A donor in a flat parabolic dot

The confinement has ω_x = 0.5 and ω_y = 1. In effective atomic units and without spin, H = ½p² + 0.125x² + ½y² − 1/r. Enclose E, the lowest level with even parity under x → −x and odd parity under y → −y, in the 2D continuum.

Bounds, including intermediate ones, are rounded outwards (lower ones down, upper ones up), and each ε up to which W ≥ 0 is proved is rounded down. Gaps and percentages come from the printed numbers.

Expanded, H = H₀ − 1/r with H₀ = ½p² + 0.125x² + ½y². Its normal modes have Ω = 0.5 along x; Ω = 1 along y, with one quantum of 1 for the odd parity. So its spectrum in the sector starts at E₀ = 1.75.

Dropping the harmonic terms leaves the Coulomb level n = 3/2, so E ≥ −2/9. Giving 0.215p² to the attraction puts its level n = 3/2 at −(2/9)/0.43. Then H₀ − 0.215p² starts at 1.75·√0.57 ≥ 1.3212. Together, E ≥ 0.8044. From above, the trial function r e^(−λr) with n, abs(m) = 3/2, 1 has ⟨H⟩ = 0.5λ² − (2/3)λ + (65/32)/λ², and λ = 1.6 gives E ≤ 1.0068.

To prove E ≥ ε, show that H − ε has no negative eigenvalue. For a share t of the kinetic energy, write H − ε = [t(p² + λ²)/2 − 1/r] + W. The bracket is diagonal in the Sturmians, which are Coulomb functions with the common exponent λ and ⟨1/r⟩ = 1. Its entries are tλn − 1, with n = radial nodes + |m| + ½, so only the first few are negative. If W ≥ 0, then W ≥ WP(PWP)⁻¹PW for any projector P (Aronszajn), and with P on a few Sturmians that leaves a finite matrix. For one function φ, with w = ⟨s, Wφ⟩ on each Sturmian s, the determinant changes sign, so that one negative eigenvalue is lifted, if ⟨φ, Wφ⟩ + Σw²/(tλn − 1) < 0. Sturmians left out of a table have w = 0.

Take t = 0.3033, λ = 2 and ε = 0.8536. Then H₀ − 0.15165p² starts at 1.75·√0.6967 ≥ 1.4606. That is at least ε + tλ²/2 = 1.4602, so W ≥ 0. For the single Sturmian φ with n, abs(m) = 3/2, 1,
  Wφ = [2.0901/r − 2.8536 + 0.125x² + ½y²]φ.
The table has each operator's element between s and φ at λ = 1. By scaling, w is their sum with the weights −2.8536/2 = −1.4268, 0.125/2³ = 0.015625 and 0.5/2³ = 0.0625, plus 2.0901 for s = φ.
s (n, abs(m)) | overlap | x² | y² | w | tλn − 1 | w²/(tλn − 1)
3/2, 1 | 3/2 | 15/8 | 45/8 | 0.33076 | −0.0901 | −1.2142
5/2, 1 | −√3/2 | −15√3/8 | −45√3/8 | 0.57598 | 0.5165 | 0.64231
7/2, 1 | 0 | 15√6/16 | 45√6/16 | 0.46646 | 1.1231 | 0.19374
7/2, 3 | 0 | 21√10/16 | −21√10/16 | −0.19455 | 1.1231 | 0.033701
9/2, 1 | 0 | −3√10/16 | −9√10/16 | −0.12044 | 1.7297 | 0.0083863
9/2, 3 | 0 | −3√70/16 | 3√70/16 | 0.073535 | 1.7297 | 0.00313
The last column and ⟨φ, Wφ⟩ = 0.33076 add up to −0.0022 < 0. That lifts the bracket's only negative entry, so E ≥ 0.8536.

A mixture φ = Σ c·s does better, at t = 0.3, λ = 2 and ε = 0.858. Then H₀ − 0.15p² starts at 1.75·√0.7 ≥ 1.4641. That covers ε + tλ²/2 = 1.458. With ⟨X⟩ for ⟨s, Xφ⟩ at λ = 2,
  w = ⟨s, Wφ⟩ = 1.4·n·c − 2.858⟨1⟩ + 0.125⟨x²⟩ + 0.5⟨y²⟩.
s (n, abs(m)) | c | ⟨1⟩ | ⟨x²⟩ | ⟨y²⟩ | w | tλn − 1 | w²/(tλn − 1)
3/2, 1 | 15 | 12.116 | 4.0405 | 12.121 | 3.438 | −0.1 | −118.2
5/2, 1 | −2 | −8.2881 | −6.9414 | −20.824 | 5.408 | 0.5 | 58.49
7/2, 1 | −1 | −0.33579 | 4.0076 | 12.023 | 2.572 | 1.1 | 6.014
7/2, 3 | 0 | 0 | 8.659 | −8.659 | −3.247 | 1.1 | 9.585
9/2, 1 | 0 | 0.9682 | 0.7220 | 2.166 | −1.594 | 1.7 | 1.495
9/2, 3 | 0 | 0 | −1.882 | 1.882 | 0.7058 | 1.7 | 0.29
11/2, 1 | 0 | 0 | −1.582 | −4.746 | −2.571 | 2.3 | 2.874
11/2, 3 | 0 | 0 | −2.1364 | 2.1364 | 0.8012 | 2.3 | 0.28
13/2, 1 | 0 | 0 | 0.43848 | 1.3154 | 0.7125 | 2.9 | 0.18
13/2, 3 | 0 | 0 | 0.8319 | −0.8319 | −0.3120 | 2.9 | 0.034
Here Σ cw = 38.18 and the last column sums to −38.96. Their total is negative, so E ≥ 0.858.

Now P takes all Sturmians with n ≤ N. The upper bound is Rayleigh–Ritz's in the same shells, with its own λ, and both are checked in interval arithmetic.
N | functions | λ | t | lower | upper | gap/binding | seconds, given λ
3/2 | 1 | 1.9 | 0.324 | 0.854 | 1.01 | 0.18 | 0.02
5/2 | 2 | 2.6 | 0.2071 | 0.8579 | 0.910 | 0.059 | 0.02
7/2 | 4 | 2.1 | 0.2819 | 0.8613 | 0.875 | 0.015 | 0.02
11/2 | 9 | 2.1 | 0.2816 | 0.86229 | 0.86336 | 0.0012 | 0.02
15/2 | 16 | 3 | 0.1639 | 0.862477 | 0.862561 | 9.5e-5 | 0.02
21/2 | 30 | 4 | 0.09974 | 0.8625155 | 0.86252036 | 5.5e-6 | 0.03
29/2 | 56 | 4 | 0.099 | 0.862519715 | 0.862519729 | 1.6e-8 | 0.02
The binding energy obeys 0.887480271 ≤ E₀ − E ≤ 0.887480285, and relative gaps use its lower end. The earlier lower bounds fall short of the best upper one by 122% (free atom), 6.5% (shared kinetic energy), 1.0% (one-function projection) and 0.51% (mixture).

Keeping only the lowest angular momenta, at N = 15/2 and the same λ, with t searched afresh:
max abs(m) | its weight in ψ at N = 29/2 (uncertified) | lower | upper
1 | 0.9853 | 0.8612 | 0.887
3 | 0.0144 | 0.862466 | 0.86342
5 | 2.8e-4 | 0.862476 | 0.862583

At N = 15/2 and λ = 3, a small t leaves more Sturmians with tλn < 1, and a large t makes W ≥ 0 fail sooner:
t | 1/(tλ) | W ≥ 0 is proved up to ε = | lower
0.02 | 16.7 | 1.6424 | none found
0.04 | 8.33 | 1.5346 | −0.8
0.09 | 3.70 | 1.2643 | 0.86176
0.1639 | 2.03 | 0.8626 | 0.862477
0.32 | 1.04 | 0.0030 | 0.002

The best Ritz function's moments (uncertified), with the first trial's in brackets, are ⟨1/r⟩ ≈ 0.980 (1.07), ⟨x²⟩ ≈ 0.607 (0.488) and ⟨y²⟩ ≈ 1.20 (1.46).

Other levels, bounded the same way:
sector | level | lower | upper | level − E ≥ | ≤
even in x, even in y | 1 | −1.89475 | −1.89473 | −2.75727 | −2.75724
odd in x, even in y | 1 | 0.49025 | 0.49026 | −0.37227 | −0.37225
odd in x, odd in y | 1 | 1.67274 | 1.67280 | 0.81022 | 0.81029

The sector's lowest level of H + gy² is concave in g, and its slope is the mean ⟨y²⟩. So the chords between lower bounds at ±g and E ≤ 0.862519729 enclose that mean.
g | lower at g | lower at −g | mean ≥ | ≤
0.04 | 0.909776810 | 0.813644507 | 1.181 | 1.222
0.004 | 0.867315364 | 0.857707912 | 1.1989 | 1.2030
0.0004 | 0.863000004 | 0.862039265 | 1.20068 | 1.20116